The best order of 5 unequal inverse-square repellers in a linear harmonic trap

5 classical particles move on the x axis: 3 of kind A (charge q = 1, trap energy 0.5x²), 1 of kind B (charge q = 3, trap energy 1.5x²) and 1 of kind C (charge q = 4, trap energy 2x²). A pair at distance r adds qq′/r². Find the order in the ground state, and enclose its energy E₀.

Bounds, including the cost of other orders, are rounded outwards (lower ones down, upper ones up), and the closest rival's energy down and its slack up. Percentages come from the printed bounds.

Clusters first. Write each trap energy as kx²/2. The k total 10, so Lagrange's identity bounds the trap energy below by Σ_pairs kk′r²/20, and each pair can be minimized alone.
pair | number | energy | best r | minimum
AA | 3 | (1/20)r² + 1/r² | 2.115 | 0.4472
AB | 3 | (3/20)r² + 3/r² | 2.115 | 1.3416
AC | 3 | (1/5)r² + 4/r² | 2.115 | 1.7889
BC | 1 | (3/5)r² + 12/r² | 2.115 | 5.3666
So E₀ ≥ 16.09. The sum of a triple's three such pair energies has the minimum (certified as below) AAA 1.643 (×1), ABA 3.536 (×3), ACA 4.450 (×3), ACB 9.622 (×3). Each pair lies in 3 triples, and dividing the total by 3 gives E₀ ≥ 18.15. The 5 clusters of 4, divided by 3, give 20.35.

In a fixed order each pair energy is convex in x′ − x, so it lies above its tangent at trial positions, a constant force 2qq′/r³. The particles then decouple. With G the net force on one from the others, minimizing kx²/2 − Gx gives E ≥ E_trial − Σ (kx − G)²/(2k) for that whole order. Take AACBA at −2.75, −1.75, −0.43, 1.2, 2.59. For each later particle, a row gives the distance, the pair energy and the force on that particle.
A₁ | 1, 1, 2 | 2.32, 0.74316, 0.641 | 3.95, 0.19228, 0.097 | 5.34, 0.03507, 0.013
A₂ | 1.32, 2.29568, 3.478 | 2.95, 0.34473, 0.234 | 4.34, 0.05309, 0.024
C₃ | 1.63, 4.51654, 5.542 | 3.02, 0.43858, 0.29
B₄ | 1.39, 1.55271, 2.234
particle | G | kx | slack
A₁ | −2.751 | −2.75 | 5.0×10⁻⁷
A₂ | −1.736 | −1.75 | 9.8×10⁻⁵
C₃ | −1.713 | −1.72 | 6.1×10⁻⁶
B₄ | 3.639 | 3.6 | 0.00025
A₅ | 2.561 | 2.59 | 0.00042
The rows' pair energies sum to 1.97051 + 2.6935 + 4.95512 + 1.55271, and the trap adds 11.19635. The minimum for AACBA is therefore in [22.3674, 22.3682].

trial for AACBA | lower | upper | gap/E₀
equal spacing 1.3 from −2.8, matched to the equilibrium | 11 | 24 | 58%
equilibrium rounded to 0.1 | 22.313 | 22.380 | 0.30%
equilibrium rounded to 0.01 | 22.36746 | 22.36820 | 0.0033%
equilibrium rounded to 0.001 | 22.368032 | 22.368073 | 0.00018%
Measured from the final upper bound, the cluster bounds leave 28%, 19% and 9.0%.

The closest rival, AABCA, taken at −2.8, −1.8, −0.6, 1, 2.5, has the unbalanced forces 0.077, −0.062, −0.225, −0.001, 0.11, so it can't go below its energy less its slack, 22.562 − 0.020 = 22.542. Certifying all 10 orders (up to reflection) at their equilibria, in interval arithmetic, took 0.02 s.
rank | order | spacings | E, at least
1 | AACBA | 1.00, 1.32, 1.63, 1.38 | 22.368068
2 | AABCA | 0.99, 1.20, 1.61, 1.52 | 22.559
3 | ABACA | 1.37, 1.12, 1.22, 1.51 | 22.978
4 | AACAB | 1.00, 1.31, 1.22, 1.17 | 23.352
5 | AAACB | 0.96, 0.86, 1.22, 1.68 | 23.41
6 | AABAC | 0.98, 1.18, 1.10, 1.23 | 23.96
7 | AAABC | 0.96, 0.85, 1.11, 1.62 | 23.99
8 | ACAAB | 1.50, 1.18, 0.79, 1.12 | 24.24
9 | ABAAC | 1.35, 1.08, 0.78, 1.19 | 24.66
10 | BAAAC | 1.10, 0.76, 0.76, 1.18 | 26.05
The first equilibrium's energy is at most 22.368069. So 22.368068 ≤ E₀ ≤ 22.368069, and the ground state is AACBA. Any inequivalent order costs at least 0.19 more, about 0.85% of E₀.